First hole band in a continuum model of twisted bilayer MoSe₂ at 2.5°, with a 5 meV bias

Take a moiré period of 7.5 nm and a mass of 0.6 mₑ, rounded so that a wave p = (h, j), in reciprocal vectors 60° apart, costs 59|p|² = 59(h² + hj + j²) meV. Summing over g = (1, 0), (−1, 1), (0, −1), and with illustrative couplings, one valley's holes see −22 Σ cos(g·r + 90°) + 2.5 in layer 1 and −22 Σ cos(g·r − 90°) − 2.5 in layer 2. Tunnelling out of layer 2 multiplies by −13 Σ exp(iq·r), over q = (−1/3, −1/3), (2/3, −1/3), (−1/3, 2/3). Bloch vector k has p = k + G + K in layer 1 and k + G − K in layer 2, with K = (1/3, 1/3). G is any reciprocal vector. With bands E₁(k) ≤ E₂(k) ≤ …, bound the first one's width W and the gap Δ = min E₂ − max E₁, and test whether the band is topological.

Bounds not marked as approximate are rounded outwards (lower ones down, upper ones up), scaled squared distances up and margins down. Percentages and bounds on W and Δ come from the printed numbers.

The potential is at least −59.7 and the tunnelling at most 39 in norm, so H ≥ 59|p|² − 98.7. Using that on the waves beyond a cutoff, in the Schur complement, gives a lower matrix to set against Ritz's. At Γ and ±K, combine each wave with its turns by 120°, which takes (1, 0) to (−1, 1), and by 240°, weighted by 1, ωᵐ and ω²ᵐ, with ω = exp(2πi/3). H conserves this rotation index m, and the waves with |p|² ≤ 1/3 give these small matrices:

k | m | layer: diagonal entry | size of coupling | lowest level ≤ | with more waves
Γ | 0 | 1: 59/3 + 2.5 − 22 cos 90° = 133/6; 2: 59/3 − 2.5 − 22 cos 90° = 103/6 | 26 | −6.45 | [−9.53, −9.52]
Γ | 1 | 1: 59/3 + 2.5 − 22 cos 210° ≈ 41.22; 2: 59/3 − 2.5 − 22 cos 210° ≈ 36.22 | 13 | 25.49 | [9.42, 9.43]
Γ | 2 | 1: 59/3 + 2.5 − 22 cos 330° ≈ 3.11; 2: 59/3 − 2.5 − 22 cos 330° ≈ −1.89 | 13 | −12.62 | [−14.96, −14.95]
K | 0 | 1: 59/3 + 2.5 − 22 cos 90° = 133/6; 2: −2.5 | 13√3 | −15.83 | [−23.24, −23.23]
K | 1 | 1: 59/3 + 2.5 − 22 cos 330° ≈ 3.114 | – | 3.12 | [−6.85, −6.84]
K | 2 | 1: 59/3 + 2.5 − 22 cos 210° ≈ 41.22 | – | 41.22 | [17.58, 17.59]
−K | 0 | 1: 2.5; 2: 59/3 − 2.5 − 22 cos 90° = 103/6 | 13√3 | −13.84 | [−20.53, −20.52]
−K | 1 | 2: 59/3 − 2.5 − 22 cos 330° ≈ −1.886 | – | −1.88 | [−11.45, −11.44]
−K | 2 | 2: 59/3 − 2.5 − 22 cos 210° ≈ 36.22 | – | 36.22 | [15.54, 15.55]

In the whole zone |k| ≤ 1/√3, and one lower matrix serves for all levels below −5 if the omitted waves lie higher:

waves | omitted waves at least | upper − lower for E₁ and E₂ at the corners
24 | 59(√(13/3) − 1/√3)² − 98.7 ≈ 35 | up to about 2.7
42 | 59(√(19/3) − 1/√3)² − 98.7 ≈ 123 | up to about 0.062
72 | 59(√(31/3) − 1/√3)² − 98.7 ≈ 312 | up to about 0.00028

The rotations and a mirror with complex conjugation leave 1/6 of the zone, a triangle with corners Γ = (0, 0), K′ = (2/3, −1/3) and K = (1/3, 1/3) (K′ is equivalent to −K). Cut it into cells, and let μ ≤ E₁ be the lower matrix's least eigenvalue. For any point c, μ − 59|k − c|² is concave in k, so its least value at the corners bounds the whole cell. With rounded entries, four triangles give E₁ ≥ −25.26:

corners | μ there | c | 59 × squared distance to c | least difference
Γ, (1/3, −1/6), (1/6, 1/6) | −14.96, −19.10, −20.47 | (0.23, 0.05) | 3.95, 2.08, 0.61 | −21.18
(1/6, 1/6), (1/3, −1/6), K | −20.47, −19.10, −23.24 | (0.33, 0.15) | 1.43, 5.86, 2.02 | −25.26
(1/3, −1/6), (1/2, 0), K | −19.10, −21.39, −23.24 | (0.33, 0.15) | 5.86, 1.53, 2.02 | −25.26
(1/3, −1/6), K′, (1/2, 0) | −19.10, −20.53, −21.39 | (0.55, −0.14) | 3.16, 1.68, 0.90 | −22.29

From above, freeze each cell's lowest state at its centre. Its energy is convex in k, so the corners prove E₁ ≤ −13.08:

corners | frozen state's energy there
Γ, (1/6, −1/12), (1/6, 1/6) | −13.08, −15.62, −18.57
(1/6, −1/12), (1/3, −1/6), (1/6, 1/6) | −16.05, −17.68, −17.86
(1/6, 1/6), (1/3, −1/6), K | −20.10, −14.19, −21.17
(1/3, −1/6), K′, K | −17.00, −15.89, −16.31

E₂ is bounded from below like E₁, after adding to the lower matrix a large multiple of the projector on the centre's lowest state, which has rank one. Conversely, E₁ ≤ −23.232 at K, E₁ ≥ −14.951 at Γ and E₂ ≤ −11.441 at K′, so Δ ≤ 3.510 and W ≥ 8.281. The slack is the distance to that, as a share of it. Now bisect the worst cell repeatedly, each half keeping its parent's bound if that is better. Here the corner values and distances aren't rounded.

triangles, at most | min E₁ ≥ | max E₁ ≤ | min E₂ ≥ | W ≤ | slack | time
4 | −25.15 | −13.08 | −13.99 | 12.07 | 46% | 0.2 s
16 | −23.246 | −14.944 | −11.648 | 8.302 | 0.25% | 0.7 s
64 | −23.246 | −14.944 | −11.442 | 8.302 | 0.25% | 1.9 s

So 8.281 ≤ W ≤ 8.302 and 3.502 ≤ Δ ≤ 3.510 meV. The band is isolated, with Δ/W ≥ 0.42, and has m = 2, 0 and 0 at Γ, K and −K. Up to sign, their sum is the Chern number modulo 3, so it isn't zero.

As the bias (half of which is added to layer 1, and half taken from the last layer) varies from its 5 meV, these are the lowest state's m and the least margin by which it lies below the next:

bias | Γ | K | −K
0 | 2, by 5.1 | 0, by 12 | 0, by 12
5 | 2, by 5.4 | 0, by 16 | 0, by 9.0
15 | 2, by 7.3 | 0, by 24 | 0, by 2.6
40 | 2, by 12 | 0, by 43 | 1, by 8.3
80 | 2, by 16 | 0, by 48 | 1, by 15

So bands 1 and 2 touch at −K between 15 and 40.